Onsager's bound for 90 ions in an anisotropic harmonic trap

90 classical point ions move in three dimensions: 50 of kind A (charge q = 1) and 40 of kind B (charge q = 4). A pair at distance r has the energy qq′/r, and the trap gives each particle q(x² + 2y² + 4z²)/2. Enclose the lowest energy E₀.

Bounds are rounded outwards (lower ones down, upper ones up), and the balanced spring constants down. Gaps come from the printed bounds.

Onsager's idea is to smear each charge over a ball of radius a. By Newton's theorem that can only lower the repulsions, and it adds the self-energy 3q²/(5a). The result is a charged fluid, whose energy is convex in its density, so it can't lie below the fluid's equilibrium.

The fluid. A uniform ellipsoid with charge Q = 210 cancels the trap if its semi-axes have the product 3Q/7 = 90 and its depolarizing factors are 1/7, 2/7 and 4/7. The semi-axes X, Y, Z = 7.8408, 4.64224, 2.47261 balance spring constants of 0.99999, 1.99999, 3.99998, just below the true ones, which keeps the bound valid. Its energy is 0.9Q² R_F(X², Y², Z²) = 39690 × 0.2048156 ≈ 8129.13, with Carlson's elliptic integral.

Smearing also raises a particle's trap energy by (7/10)qa². The two costs are least at a³ = (3/7)q, when the ball has the fluid's density, and then total 0.9q²/a. The table uses the unrounded a.
kind | a | cost each | cost in all
A | 0.7539 | 1.19372 | 59.69
B | 1.1968 | 12.03192 | 481.28
Subtracting 540.97 gives E₀ ≥ 7588.16.

The best of 300 numerical descents gives 7588.16 ≤ E₀ ≤ 7594.62. Smearing adds 51.52 to each of its second moments Σqx², which the table compares with the fluid's.
axis | fluid's edge | farthest particle | fluid's moment | crystal's | smeared crystal's
x | 7.84 | 6.84 | 2582 | 2528 | 2580
y | 4.64 | 4.11 | 905.1 | 855.5 | 907.0
z | 2.47 | 1.93 | 256.8 | 205.9 | 257.4

Overlapping balls account for 14.3% of the gap (uncertified, from unrounded values): 45 AA pairs within 1.51, the closest at 1.13 (0.8%); 177 AB pairs within 1.95, the closest at 1.52 (5.4%) and 101 BB pairs within 2.39, the closest at 1.87 (8.1%). The rest is the smeared crystal's energy above the fluid's. Relative to the correlation energy, 534.5, by which the crystal undercuts the 8129.13 of the fluid, the gap is 1.2%. Other shapes, each at its best size, do no better:
smearing | lower bound | gap
hollow spheres | 7561.1 | 6.3%
Gaussian clouds | 7569.8 | 4.6%
balls of one radius, 1.121 | 7575.0 | 3.7%

By the virial theorem the trap holds a third of E₀, so in any ground state its energy is between 2529.38 and 2531.54.